The best order of 7 unequal screened charges in a quartic well

7 classical particles move on the x axis: 3 of kind A (charge q = 4, trap energy x⁴), 2 of kind B (charge q = 6, trap energy 1.5x⁴) and 2 of kind C (charge q = 9, trap energy 2.25x⁴). A pair at distance r adds qq′ exp(−r)/r. Find the order in the ground state, and enclose its energy E₀.

Bounds, including the cost of other orders, are rounded outwards (lower ones down, upper ones up), and the closest rival's energy down and its slack up. Percentages come from the printed bounds.

In a fixed order each pair energy is convex in x′ − x, so it lies above its tangent at trial positions, a constant force qq′ e⁻ʳ(1 + r)/r². The particles then decouple. With G the net force on one from the others, minimizing qx⁴/4 − Gx gives E ≥ E_trial − Σ [qx⁴/4 − Gx + ¾(G⁴/q)^(1/3)] for that whole order. Take AACBBCA at −2.3478, −1.7378, −0.9814, −0.1185, 0.6405, 1.4967, 2.3133. For each later particle, a row gives the distance, the pair energy and the force on that particle.
A₁ | 0.61, 14.2518261, 37.61548 | 1.3664, 6.7190004, 11.6363 | 2.2293, 1.1584306, 1.67807 | 2.9883, 0.4045618, 0.53994 | 3.8445, 0.200363, 0.25248 | 4.6611, 0.0324595, 0.03942
A₂ | 0.7564, 22.3383265, 51.87075 | 1.6193, 2.9351539, 4.74776 | 2.3783, 0.9355393, 1.3289 | 3.2345, 0.4382984, 0.57381 | 4.0511, 0.0687348, 0.0857
C₃ | 0.8629, 26.4046602, 57.00457 | 1.6219, 6.5763886, 10.63113 | 2.4781, 2.7424646, 3.84915 | 3.2947, 0.4051507, 0.52812
B₄ | 0.759, 22.2039997, 51.45828 | 1.6152, 6.6480612, 10.764 | 2.4318, 0.8672934, 1.22394
B₅ | 0.8562, 26.7901781, 58.0798 | 1.6728, 2.693267, 4.3033
C₆ | 0.8166, 19.48266, 43.34093
particle | G | qx³ | slack
A₁ | −51.76169 | −51.76584 | 1.30×10⁻⁷
A₂ | −20.99144 | −20.99227 | 9.47×10⁻⁹
C₃ | −8.50592 | −8.50708 | 2.60×10⁻⁸
B₄ | −0.01582 | −0.00998 | 6.03×10⁻⁵
B₅ | 1.57515 | 1.57655 | 1.33×10⁻⁷
C₆ | 30.17831 | 30.17497 | 9.25×10⁻⁸
A₇ | 49.52141 | 49.51718 | 1.40×10⁻⁷
The rows' pair energies sum to 22.7666414 + 26.7160529 + 36.1286641 + 29.7193543 + 29.4834451 + 19.48266, and the trap adds 81.7717448. The minimum for AACBBCA is therefore in [246.068501, 246.068563].

trial for AACBBCA | lower | upper | gap/E₀
equal spacing 0.8 from −2.5, matched to the equilibrium | 185 | 251 | 27%
equilibrium rounded to 0.1 | 201 | 248 | 19%
equilibrium rounded to 0.01 | 245.66 | 246.08 | 0.17%
equilibrium rounded to 0.001 | 245.94 | 246.07 | 0.053%

The closest rival, ABCACBA, taken at −2.3319, −1.6285, −0.7753, 0, 0.7753, 1.6285, 2.3319, has the unbalanced forces −0.0011, −0.0082, 0.0172, 0, −0.0172, 0.0082, 0.0011, so it can't go below its energy less its slack, 246.07313 − 0.00002 = 246.07311. Certifying all 108 orders (up to reflection) at their equilibria, in interval arithmetic, took 0.2 s. The table has the lowest 14 and the highest two.
rank | order | spacings | E, at least
1 | AACBBCA | 0.61, 0.76, 0.86, 0.76, 0.86, 0.82 | 246.068562
2 | ABCACBA | 0.70, 0.85, 0.78, 0.78, 0.85, 0.70 | 246.07313
3 | ABCABCA | 0.70, 0.85, 0.77, 0.66, 0.85, 0.82 | 246.1307
4 | AACBCBA | 0.61, 0.76, 0.87, 0.87, 0.86, 0.70 | 246.174
5 | ACABBCA | 0.81, 0.75, 0.66, 0.75, 0.85, 0.81 | 246.231
6 | ACBABCA | 0.81, 0.85, 0.66, 0.66, 0.85, 0.81 | 246.260
7 | ABCBACA | 0.70, 0.85, 0.86, 0.66, 0.76, 0.81 | 246.263
8 | ABBCACA | 0.70, 0.74, 0.86, 0.77, 0.76, 0.82 | 246.496
9 | ABBACCA | 0.70, 0.74, 0.66, 0.77, 0.97, 0.82 | 246.628
10 | ABACBCA | 0.70, 0.65, 0.76, 0.87, 0.86, 0.82 | 246.708
11 | AABCBCA | 0.61, 0.65, 0.86, 0.87, 0.86, 0.82 | 246.732
12 | AACCBBA | 0.61, 0.76, 0.99, 0.87, 0.75, 0.70 | 246.756
13 | AABBCCA | 0.61, 0.65, 0.75, 0.87, 0.98, 0.82 | 246.873
14 | ABACCBA | 0.70, 0.65, 0.76, 0.99, 0.86, 0.70 | 246.999
107 | CAAABBC | 0.75, 0.55, 0.55, 0.64, 0.73, 0.85 | 254.07
108 | CBAAABC | 0.85, 0.63, 0.55, 0.55, 0.63, 0.85 | 254.11
The first equilibrium's energy is at most 246.068563. So 246.068562 ≤ E₀ ≤ 246.068563, and the ground state is AACBBCA. Any inequivalent order costs at least 0.0045 more, about 0.0018% of E₀.